Casimir inequalities for a spin-½ Heisenberg strip with two sites and two triangles per cell

Each cell n ∈ ℤ has spins aₙ and bₙ of length ½ (ħ = 1), and

H = Σₙ [aₙ·bₙ + bₙ·aₙ₊₂ + aₙ·aₙ₊₁ + aₙ·aₙ₊₂].

Bound the ground-state energy per cell, e, in exact rationals by adding angular momenta.

Bounds and percentage ranges are rounded outwards (lower ends down, upper ends up), but a fraction's decimal after ≈ is rounded to the nearest. The gap and percentages come from the printed bounds.

Averaged over n, let x = ⟨aₙ·bₙ + bₙ·aₙ₊₂⟩/2, y = ⟨aₙ·aₙ₊₁⟩ and z = ⟨aₙ·aₙ₊₂⟩, so that e = 2x + y + z. A block here is two groups of spins, with one coupling inside each and one between them. The pairs in a group of total length A add up to [A(A + 1) − Σs(s + 1)]/2, and groups of lengths A ≥ B have a scalar product in [−B(A + 1), AB]. A block's lowest level, averaged over its images under the lattice's symmetries, is a linear inequality on the means, and a linear program combines these.

Single bonds give x ≥ −3/4, y ≥ −3/4 and z ≥ −3/4, so e ≥ −3/2 − 3/4 − 3/4 = −3.

Blocks of three spins:
- b₁·(a₁ + a₃) ≥ −½×(1 + 1), so x ≥ −1/2 (the last optimum had −3/4).
- (a₁ + b₁ + a₃)² ≥ 3/4 (spin ½ or more) puts its three pairs' sum at or above (3/4 − 3×3/4)/2, so 2x + z ≥ −3/4 (was −9/4).
- (a₁ + a₂ + a₃)² ≥ 3/4 (spin ½ or more) puts its three pairs' sum at or above (3/4 − 3×3/4)/2, so 2y + z ≥ −3/4 (was −9/4).
Then e = x + (1/2)(2x + z) + (1/2)(2y + z) ≥ −1/2 − 3/8 − 3/8 = −5/4 = −1.25. An optimal point is x = −1/2, y = −1/2, z = 1/4.

Blocks of four spins:
- a₃·(b₁ + a₂ + b₃) ≥ −½×(3/2 + 1), so 2x + y ≥ −5/4 (was −3/2).
Then e = (1/3)(2x + y) + (2/3)(2x + z) + (1/3)(2y + z) ≥ −5/12 − 1/2 − 1/4 = −7/6 ≈ −1.1667. An optimal point is x = −5/12, y = −5/12, z = 1/12.

Blocks of five spins:
- a₃·(b₁ + a₂ + b₃ + a₄) ≥ −½×(2 + 1), so x + y ≥ −3/4 (was −5/6).
Then e = (1/2)(x + y) + (3/4)(2x + z) + (1/4)(2y + z) ≥ −3/8 − 9/16 − 3/16 = −9/8 = −1.125. An optimal point is x = −3/8, y = −3/8, z = 0. Such blocks of six gain nothing in x, y and z alone.

Bring in the uncoupled p = ⟨bₙ·aₙ₊₁⟩, q = ⟨aₙ·bₙ₊₁ + bₙ·aₙ₊₃⟩/2 and r = ⟨bₙ·bₙ₊₂⟩, which must cancel in the end:
- With b₁ + a₂ + b₃ + a₄ of length 0, 1 or 2, 4 a₃·(b₁ + a₂ + b₃ + a₄) + b₁·a₂ + b₁·b₃ + b₁·a₄ + a₂·b₃ + a₂·a₄ + b₃·a₄ is at least 0 − 3/2 = −3/2, −4 − 1/2 = −9/2 or −6 + 3/2 = −9/2, so 8x + 8y + z + 2p + 2q + r ≥ −9/2.
- With a₁ + a₃ of length 0 or 1, −2 b₂·(a₁ + a₃) + a₁·a₃ is at least 0 − 3/4 = −3/4 or −1 + 1/4 = −3/4, so z − 2p − 2q ≥ −3/4.
- b₁·b₃ ≤ ½×½, so r ≤ 1/4.
Then e = (1/12)(8x + 8y + z + 2p + 2q + r) + (2/3)(2x + z) + (1/6)(2y + z) + (1/12)(z − 2p − 2q) − (1/12)r ≥ −3/8 − 1/2 − 1/8 − 1/16 − 1/48 = −13/12 ≈ −1.0833. An optimal point is x = −1/3, y = −1/3, z = −1/12, p = 7/36, q = 5/36, r = 1/4.

Bring in the uncoupled t = ⟨aₙ·aₙ₊₃⟩, which must cancel in the end:
- With a₁ + b₁ + a₂ + a₄ of length 0, 1 or 2, 4 a₃·(a₁ + b₁ + a₂ + a₄) + a₁·b₁ + a₁·a₂ + a₁·a₄ + b₁·a₂ + b₁·a₄ + a₂·a₄ is at least 0 − 3/2 = −3/2, −4 − 1/2 = −9/2 or −6 + 3/2 = −9/2, so 5x + 9y + 5z + p + q + t ≥ −9/2.
- With a₁ + b₁ of length 0 or 1, −2 a₄·(a₁ + b₁) + a₁·b₁ is at least 0 − 3/4 = −3/4 or −1 + 1/4 = −3/4, so x − 2q − 2t ≥ −3/4.
- With a₂ + b₃ of length 0 or 1, −2 b₁·(a₂ + b₃) + a₂·b₃ is at least 0 − 3/4 = −3/4 or −1 + 1/4 = −3/4, so −2p + q − 2r ≥ −3/4.
Then e = (29/448)(8x + 8y + z + 2p + 2q + r) + (3/56)(5x + 9y + 5z + p + q + t) + (19/32)(2x + z) + (3/112)(x − 2q − 2t) + (33/448)(z − 2p − 2q) + (1/56)(−2p + q − 2r) − (13/448)r ≥ −261/896 − 27/112 − 57/128 − 9/448 − 99/1792 − 3/224 − 13/1792 = −481/448 ≈ −1.0737. An optimal point is x = −79/224, y = −145/448, z = −5/112, p = 45/224, q = 17/112, r = 1/4, t = 3/64.

All two-group blocks of up to six among nine consecutive spins (ordered a₁, b₁, a₂, …), with 13 unknowns, give e ≥ −1.0367 from 11 inequalities, a separate certificate that is not printed. The uncoupled p, q, r and t were picked with hindsight, by trying subsets of the means in this program's certificate.

From above, take products of blocks in which two groups at full length are coupled to their least total spin. The projection theorem gives the moments, and a bond between blocks has their product. Periods of 1, 2, 3 and 4 cells were searched.
- Single spins, repeated every two cells: point a₁, b₂ up and b₁, a₂ down. Then x = −1/4, y = −1/4 and z = 1/4, so e ≤ −1/2 = −0.5.
- Pairs, repeated every cell: couple a₁ with b₁ to a singlet, so that ⟨a₁·b₁⟩ = −3/4. Then x = (−3/4 + 0)/2 = −3/8, y = 0 and z = 0, so e ≤ −3/4 = −0.75.
- Up to four spins, repeated every four cells: couple b₁ + a₂ + b₃ (spin 3/2) with a₃ to total spin 1, pointing down, so that, for example, ⟨b₁·a₃⟩ = −5/12, ⟨bᶻ₁⟩ = −5/12 and ⟨aᶻ₃⟩ = 1/4; likewise b₂ + b₄ + a₅ with a₄, pointing up. Then x = (−4×25/144 − 4×5/12)/8 = −85/288, y = (−25/144 − 2×5/12 − 1/16)/4 = −77/288 and z = 5/48, so e ≤ −217/288 ≈ −0.7535.

Numerically, locally translation-invariant density matrices on 10 spins certify e ≥ −0.9381 (0.5 s for the best cluster tried), and a matrix-product state of bond dimension 32 certifies e ≤ −0.9329 (1 s). The gap between the rational bounds −1.0367 (from all two-group blocks) and −217/288 is 0.283, about 30% of |e| ≈ 0.9329. By the numerical bounds, the rational lower bound's own error is 34 to 37% of that gap.

The matrix-product state has x = −0.376, y = −0.284, z = 0.103, p = 0.223, q = 0.126, r = 0.147 and t = −0.031 (uncertified). Its excess over −481/448 is the sum of each inequality's slack times its multiplier:

inequality | slack | multiplier | product
8x + 8y + z + 2p + 2q + r ≥ −9/2 | 0.168 | 29/448 | 0.011
5x + 9y + 5z + p + q + t ≥ −9/2 | 0.897 | 3/56 | 0.048
2x + z ≥ −3/4 | 0.101 | 19/32 | 0.060
x − 2q − 2t ≥ −3/4 | 0.184 | 3/112 | 0.005
z − 2p − 2q ≥ −3/4 | 0.155 | 33/448 | 0.011
−2p + q − 2r ≥ −3/4 | 0.136 | 1/56 | 0.002
r ≤ 1/4 | 0.103 | 13/448 | 0.003

These products, from the rounded means, add up to 0.140.

With coupling J on the z bonds, e = 2x + y + Jz. Keep to coupled pairs. Other blocks then matter too:
- a₃·(a₁ + a₅) ≥ −½×(1 + 1), so z ≥ −1/2.

J | optimal x, y, z | e ≥
0 to 1/2 | −1/2, −1/4, 1/4 | −5/4 + (1/4)J
1/2 to 3/2 | −3/8, −3/8, 0 | −9/8
3/2 to 4 | −1/8, −1/8, −1/2 | −3/8 − (1/2)J